Certified bond orders and spin correlations of a C₁₀H₁₀ hydrocarbon with one hexagon in the Pariser–Parr–Pople model

The molecule is C₁₀H₁₀, with the SMILES C=C1C=CC(=C)C(=C)C1=C. Its 10 carbons, numbered in that order, have one π orbital each, and the 10 bonds are 1–2–3–4–5–6, 7–8, 9–10, 2–9, 5–7 and 7–9. The Hamiltonian is H = −t Σ hᵢⱼ + U Σ nᵢ↑nᵢ↓ + Σ Vᵢⱼ(nᵢ − 1)(nⱼ − 1), where hᵢⱼ = Σσ (c†ᵢσ cⱼσ + h.c.) hops along a bond. Here t = 2.4 eV and U = 11.26 eV. The geometry is idealized as flat, with bonds of 1.4 Å, regular rings and radial bonds from the rings. The last sum has each pair of atoms once. At r Å apart, Vᵢⱼ is Ohno's form U/√(1 + (Ur/14.4)²) rounded to 0.01 eV, which at the shortest distances gives 7.59 eV at 1.40 Å, 5.25 eV at 2.425 Å and 4.68 eV at 2.80 Å.

Consider the lowest state of this finite lattice model with 10 π electrons and total spin S = Sᶻ = 0, or the equal mixture if there are several. We bound its expectation values of 11 local operators X, such as h₇₈, n₁↑n₁↓ and S₇·S₈. A bond's order is ⟨hᵢⱼ⟩/2.

Bounds are rounded outwards (lower ones down, upper ones up, after a tiny safety margin that can shift even round values). Ratios and percentages come from the printed numbers.

The Hückel levels are ±5.563, ±3.735, ±3.202, ±1.215 and ±0.985 eV, so 10 free electrons close a shell below a gap of 1.970 eV. Atom by atom, the frontier orbitals are (0.53, 0.22, −0.37, −0.37, 0.22, 0.53, −0.07, −0.18, −0.07, −0.18) at −0.985 eV and (0.53, −0.22, −0.37, 0.37, 0.22, −0.53, 0.07, −0.18, −0.07, 0.18) at 0.985 eV. A Lanczos vector of spin 0 over 63,504 determinants shows that the lowest singlet has ⟨H⟩ ≤ −20.8573 eV, against −19.2595 eV for the best determinant found, a correlation energy of 1.5978 eV. So that singlet's ⟨X⟩ lies between the least and greatest values over all moments that obey its ceiling on ⟨H⟩, make ⟨A†B⟩ a positive semidefinite matrix, and have ⟨A†Z⟩ = 0 for Z = Σnᵢ − 10 and the total Sᶻ and S⁺. They are also invariant under spin rotations, particle–hole conjugation and the symmetry (1↔6, 2↔5, 3↔4, 7↔9, 8↔10). A and B run over 1, cᵢσ, nᵢ, nᵢ↑nᵢ↓, cᵢ↑cᵢ↓ and the spins Sᵢ and the families below, together with adjoints, spin-rotated images and i ↔ j.

level | added | moments | ⟨H⟩ ≥ | room under the ceiling | room/correlation energy | seconds for all X
1 | nᵢ↓cᵢ↑ on the 10 atoms | 155 | −24.6749 | 3.8176 | 239% | 1.7
2 | c†c and cc on all 45 pairs (the D, Q and G conditions); Sᶻᵢcⱼ↑ + S⁻ᵢcⱼ↓ on the 10 bonds | 944 | −21.1262 | 0.2689 | 17% | 64
3 | nᵢcⱼ↑ on the 10 bonds; c†ⱼ↓cᵢ↑cᵢ↓ on the 10 bonds; Sᶻᵢcₖ↑ + S⁻ᵢcₖ↓ on the 14 pairs i, k two bonds apart | 1720 | −21.0820 | 0.2247 | 14% | 160
4 | stationarity conditions, ⟨[H, A†B]⟩ = 0, true of any eigenstate, for A and B of the form cᵢ↑ or nᵢ↓cᵢ↑ | 1755 | −21.0818 | 0.2245 | 14% | 180

Each end of each interval on ⟨X⟩ has its own verified certificate.

X | free electrons | level 1 | level 2 | level 3 | level 4 | symmetry-averaged trial state
h₁₂ | 1.603 | [0.07, 1.99] | [1.17, 1.75] | [1.220, 1.728] | [1.280, 1.680] | 1.556
h₂₃ | 0.898 | [−0.26, 1.88] | [0.49, 1.15] | [0.521, 1.116] | [0.643, 1.009] | 0.777
h₂₉ | 0.762 | [−0.31, 1.71] | [0.43, 1.01] | [0.463, 0.978] | [0.581, 0.862] | 0.690
h₃₄ | 1.623 | [−0.57, 2.01] | [1.12, 1.82] | [1.180, 1.801] | [1.258, 1.737] | 1.579
h₇₈ | 1.660 | [0.14, 2.01] | [1.22, 1.79] | [1.266, 1.770] | [1.322, 1.718] | 1.599
h₇₈ − h₂₉ | 0.898 | [−1.18, 2.15] | [0.32, 1.28] | [0.376, 1.244] | [0.511, 1.091] | 0.909
n₁↑n₁↓ | 0.250 | [0.00, 0.43] | [0.083, 0.200] | [0.089, 0.196] | [0.093, 0.195] | 0.147
n₂↑n₂↓ | 0.250 | [0.04, 0.44] | [0.142, 0.248] | [0.151, 0.243] | [0.154, 0.241] | 0.197
S₁·S₃ | 0.000 | [−0.71, 0.71] | [−0.056, 0.124] | [−0.040, 0.117] | [−0.039, 0.116] | 0.054
S₂·S₉ | −0.054 | [−0.63, 0.63] | [−0.186, 0.010] | [−0.170, −0.002] | [−0.163, −0.006] | −0.073
S₇·S₈ | −0.258 | [−0.71, 0.71] | [−0.48, −0.25] | [−0.469, −0.264] | [−0.455, −0.280] | −0.379

Level 2 proves that bond 7–8 has a higher order than 2–9, that the interaction lowers ⟨n₁↑n₁↓⟩ and that the interaction lowers ⟨n₂↑n₂↓⟩. Level 3 proves that the interaction lowers ⟨S₇·S₈⟩. No level proves that the spins on atoms 1 and 3 are ferromagnetically correlated, as in the trial state. Subtracting level 4's intervals of h₇₈ and h₂₉ would give [0.460, 1.137], 1.17 times as wide as bounding the difference itself. Stationarity narrows the intervals by 1% for S₁·S₃ up to 45% for h₂₉.

A worse trial state raises the ceiling. At level 3 the interval for h₂₉ then grows like this:

ceiling raised by | room | interval | width/√room
0 | 0.2247 | [0.463, 0.978] | 1.1
0.2 | 0.4247 | [0.366, 1.073] | 1.1
0.7 | 0.9247 | [0.197, 1.236] | 1.1
3 | 3.2247 | [−0.262, 1.628] | 1.1

From the first row to the third, the width goes as the room to the power 0.50, near the ½ expected if the least energy at fixed ⟨X⟩ is quadratic in ⟨X⟩.